Is the ground state in a magnetic field rotationally symmetric?

(a) A particle in the plane has H = −∇² − BL + B²r²/4 + v, with L its angular momentum, B = 2 and v = 2r² − 4r. Let E(m) be its lowest energy with L = m. Without a field the ground state has m = 0. Prove or refute that it still has.
(b) As in (a), with v = 2r² − 8r.
(c) As in (a), with v = 2r² − 16r.

Bounds are rounded outwards (lower ones down, upper ones up). Differences and percentages come from the rounded numbers as printed.

(a) For ψ = rᵐe^(imθ)f(r) with m ≥ 0, f is a radial function in 2m + 2 dimensions with V = v + B²r²/4 − mB, and E(−m) = E(m) + 2mB.

For m = 0, V = 3r² − 4r. The state ψ = e^(−a²r²/2) has ⟨rⁿ⁺²⟩/⟨rⁿ⟩ = (n + 2)/(2a²) and ⟨r⟩ = √π/(2a), and kinetic energy a². So ⟨H⟩ = a² + 3/a² − 2√π/a, which has a minimum near a = 1.04, and a = 17/16 gives E(0) ≤ 289/256 + 768/289 − 32√π/17 < 0.450.

For m = 1, V = 3r² − 4r − 2. For real W(r), integrating ‖f′ + Wf‖² by parts gives H = A†A + U, with A = d/dr + W and U = V + div W − W², where div W = W′ + 3W/r (it is enough to treat f that vanish near r = 0). As A†A ≥ 0, E(1) ≥ inf U, and a number lies under U if the difference can be written with no negative term. With W = kr + b + a/r, U = (3 − k²)r² − (2bk + 4)r − 2ak − b² + 4k − 2 + (3b − 2ab)/r + (2a − a²)/r², and inf U is largest near a = 0.191, b = −0.637 and k = 1.59. For W = 8r/5 − 2/3 + 13/(60r),
  div W = 32/5 − 2/r + 13/(30r²) and W² = 64r²/25 − 32r/15 + 256/225 − 13/(45r) + 169/(3600r²)
  U = 11r²/25 − 28r/15 + 734/225 − 77/(45r) + 1391/(3600r²)
  r²(U − 7/15) = 11r⁴/25 − 28r³/15 + 629r²/225 − 77r/45 + 1391/3600 = (11/25)(r² − 70r/33 + 11/12)² + r²/110 + 1/60 ≥ 0
so E(1) ≥ 7/15 > 0.466.

With the same W, each further unit of m adds 2W/r − B = 6/5 − 4/(3r) + 13/(30r²) to U, and 6r²/5 − 4r/3 + 13/30 = (6/5)(r − 5/9)² + 17/270 ≥ 0. So the bound holds for every m ≥ 1, and the claim is true here.

Uncertified, the levels for m = 0 to 2 are 0.4229, 0.5305 and 0.9842. The proved E(1) − E(0) ≥ 0.466 − 0.45 = 0.016 is 15% of the numerical difference.

(b) For m = 3, V = 3r² − 8r − 6. The state f = e^(−a²r²/2) has ⟨rⁿ⁺²⟩/⟨rⁿ⟩ = (n + 8)/(2a²) and ⟨r⟩ = 35√π/(32a), and kinetic energy 4a². So ⟨H⟩ = 4a² + 12/a² − 35√π/(4a) − 6, which has a minimum near a = 1.01, and a = 1 gives E(3) ≤ 4 + 12 − 35√π/4 − 6 = 10 − 35√π/4 < −5.50.

For m = 0, V = 3r² − 8r. For real W(r), integrating ‖ψ′ + Wψ‖² by parts gives H = A†A + U, with A = d/dr + W and U = V + div W − W², where div W = W′ + W/r (it is enough to treat ψ that vanish near r = 0). As A†A ≥ 0, E(0) ≥ inf U, and a number lies under U if the difference can be written with no negative term. With W = ar, U = (3 − a²)r² − 8r + 2a, and inf U is largest near a = 0.480. For W = r/2,
  div W = 1 and W² = r²/4
  U = 11r²/4 − 8r + 1
  U + 29/6 = 11r²/4 − 8r + 35/6 = (11/4)(r − 16/11)² + 1/66 ≥ 0
so E(0) ≥ −29/6 > −4.84.

So the claim is false. Uncertified, the levels for m = 0 to 5 are −3.821, −4.895, −5.378, −5.553, −5.532 and −5.371. The proved E(0) − E(3) ≥ −4.84 + 5.5 = 0.66 is 38% of the numerical difference.

(c) For m = 5, V = 3r² − 16r − 10. Take f = φ = r^(25/2) e^(−6r), so that f′/φ = 25/(2r) − 6. Averaging over the normalized φ², ⟨rⁿ⁺¹⟩/⟨rⁿ⟩ = (n + 37)/12, so ⟨1/r²⟩ = 4/35, ⟨1/r⟩ = 1/3, ⟨r⟩ = 37/12 and ⟨r²⟩ = 703/72. Then
  kinetic = ⟨36 − 150/r + 625/(4r²)⟩ = 36 − 50 + 125/7 = 27/7
  potential = ⟨3r² − 16r − 10⟩ = 703/24 − 148/3 − 10 = −721/24
and E(5) ≤ 27/7 − 721/24 = −4399/168 < −26.18.

For m = 0, V = 3r² − 16r. With W = ar, U = (3 − a²)r² − 16r + 2a, and inf U is largest near a = 0.139. For W = r/3,
  div W = 2/3 and W² = r²/9
  U = 26r²/9 − 16r + 2/3
  U + 43/2 = 26r²/9 − 16r + 133/6 = (26/9)(r − 36/13)² + 1/78 ≥ 0
so E(0) ≥ −43/2 = −21.5.

So the claim is false. Uncertified, the levels for m = 0 to 5 are −19.642, −21.480, −23.015, −24.291, −25.353 and −26.237. The proved E(0) − E(5) ≥ −21.5 + 26.18 = 4.68 is 71% of the numerical difference.